Temple's bound for Li₂HeH₂⁹⁺ as a piece of the face-centred cubic lattice

Nuclei 1–5, of charges 3, 1, 3, 1, 2, are fixed at (0,0,0), (1,0,1), (1,2,1), (2,1,1) and (3,2,1), in units of 1/√2. An electron in ℝ³, at distances r₁, …, r₅ from them, has H = −½Δ − 3/r₁ − 1/r₂ − 3/r₃ − 1/r₄ − 2/r₅ in atomic units. We enclose its ground energy E from a trial function's mean ⟨H⟩ and variance σ².

Bounds are rounded outwards (lower ones down, upper ones up), and gaps come from the printed numbers. Each basis's ⟨H⟩ and Eckart's numerator are rounded up, and ρ and Eckart's denominator down.

The point group is C₁, and no two sites are equivalent. The distances, which the sums use unrounded, are
site | to 1 | to 2 | to 3 | to 4 | to 5 | others' charge/distance, summed | ⟨H⟩ in its 1s orbital
1 | 0 | 1 | 1.73 | 1.73 | 2.65 | 4.07 | −8.55
2 | 1 | 0 | 1.41 | 1 | 2 | 7.12 | −6.18
3 | 1.73 | 1.41 | 0 | 1 | 1.41 | 4.85 | −9.34
4 | 1.73 | 1 | 1 | 0 | 1 | 7.73 | −6.46
5 | 2.65 | 2 | 1.41 | 1 | 0 | 4.76 | −6.67

If ρ is at most the next level, then ⟨(H−E)(H−ρ)⟩ ≥ 0, so E ≥ ⟨H⟩ − σ²/(ρ − ⟨H⟩) once ⟨H⟩ < ρ. Birman–Schwinger with N Sturmian shells on each of the 5 sites and a bounded tail certifies these floors under the first three levels:
N | lowest | second | third | time
2 | −14.3 | −14.3 | −11.0 | 50 ms
4 | −10.5 | −10.1 | −7.66 | 0.1 s
6 | −9.82 | −9.11 | −7.15 | 0.3 s
8 | −9.68 | −8.85 | −7.04 | 1.9 s
9 | −9.642 | −8.787 | −7.019 | 4.0 s
So take ρ = −8.79.

As a first trial function u, add up
e^(−r₁²) + 2e^(−8r₁²);
3e^(−r₃²) + 10e^(−8r₃²);
e^(−r₄²) + e^(−8r₄²);
e^(−8r₅²).
With T = −½Δ and V = T − H, normalized u has ⟨T⟩ = 3.210, ⟨V⟩ = 12.385, ‖Tu‖² = 42.1, 2⟨Tu,Vu⟩ = 140.5 and ⟨V²⟩ = 204.3. So ⟨H⟩ is in [−9.176, −9.175] and σ² = ‖Hu‖² − ⟨H⟩² ≈ 42.1 − 140.5 + 204.3 − 84.2, from unrounded integrals, is at most 21.8, which gives E ≥ −9.176 − 21.8/0.385 ≥ −65.8.

Now give each site Gaussians with exponents 0.2×2.5ʲ, j = 0–31 for s, 1–10 for p, 1–6 for d and 2–4 for f; the interval integrals take 25 s. Temple uses the Ritz vector, and Lehmann's bound is Temple's maximized over the basis, which grows in j or in angular momentum, whichever gives the smaller σ². The split is the percentage of σ² within 0.04 of a site, from 0.04 to 0.4, and beyond 0.4 (uncertified).
basis | size | ⟨H⟩ | σ² ≤ | split | Temple | Lehmann | its gap/(−E)
s, j≤3 | 20 | −9.094 | 18.0 | 36/53/11 | −68.31 | −63.30 | 567%
s, j≤6 | 35 | −9.469 | 14.2 | 84/13/3 | −30.39 | −26.17 | 175%
s, j≤10 | 55 | −9.481 | 3.29 | 83/4/13 | −14.25 | −13.85 | 46%
s, j≤15 | 80 | −9.481 | 0.832 | 35/15/50 | −10.69 | −10.64 | 12%
sp, j≤15 | 230 | −9.559 | 0.320 | 86/2/12 | −9.98 | −9.96 | 4.2%
sp, j≤20 | 255 | −9.5595 | 0.0743 | 40/9/51 | −9.657 | −9.647 | 0.92%
spd, j≤20 | 405 | −9.5624 | 0.0330 | 85/2/13 | −9.606 | −9.604 | 0.44%
spd, j≤25 | 430 | −9.56245 | 0.00783 | 38/9/53 | −9.5726 | −9.5713 | 0.093%
spdf, j≤25 | 535 | −9.56263 | 0.00337 | 85/3/12 | −9.5670 | −9.5669 | 0.045%
spdf, j≤31 | 565 | −9.562639 | 0.000723 | 28/14/58 | −9.56358 | −9.56344 | 0.0084%
In the last row Temple's bound is 0.000723/0.773 ≈ 0.00094 under ⟨H⟩, and beats the Sturmian floor −9.642.

Raising the top exponent from 1.8×10⁹ to 4.3×10¹¹ divides σ² by 4.7 and lifts Temple's bound by 0.0034, while the unrounded ⟨H⟩ moves by less than 10⁻⁹. A missing cusp costs variance in proportion to (charge × ψ)² at the site. The best ψ has |ψ| = 0.58 at {1}, |ψ| = 0.21 at {2}, |ψ| = 2.6 at {3}, |ψ| = 0.40 at {4} and |ψ| = 0.20 at {5}, which, counting every site, predicts shares of 5%, <1%, 95%, <1% and <1%; within 0.04 of the sites, the row sp, j≤15 has 5%, <1%, 95%, <1% and <1%.

Leaving out some of the 565 functions moves the two unrounded bounds as follows:
left out | ⟨H⟩ rises by | Lehmann falls by
j>10 | 5.2×10⁻⁵ | 2.9
exponents up to 0.5 | 0.00013 | 0.0019
p | 0.0044 | 0.12
d | 0.0014 | 0.026
f | 0.00019 | 0.0044
those on {1} | 0.018 | 0.012
those on {2} | 0.00083 | 0.025
those on {3} | 0.51 | 7.8
those on {4} | 0.0038 | 0.16
those on {5} | 0.0022 | 0.049

The second level's floor from N = 4, −10.1, is under E itself and can't serve as ρ. With ρ = −9.11 from N = 6, Temple's last gap would be 0.0016 in place of 0.00094. Lehmann's method with two levels under ρ = −7.02 gives E ≥ −9.56289. Its floor for the second level, with the second Ritz value, puts that level in [−8.63791, −8.63756], which is [0.92472, 0.92533] above E. By Eckart's inequality, at most (⟨H⟩ − E)/(ρ − E) ≤ 0.00026/0.772 ≤ 0.00034 of the last Ritz vector's squared norm lies outside the true state. Altogether −9.56289 ≤ E ≤ −9.562639.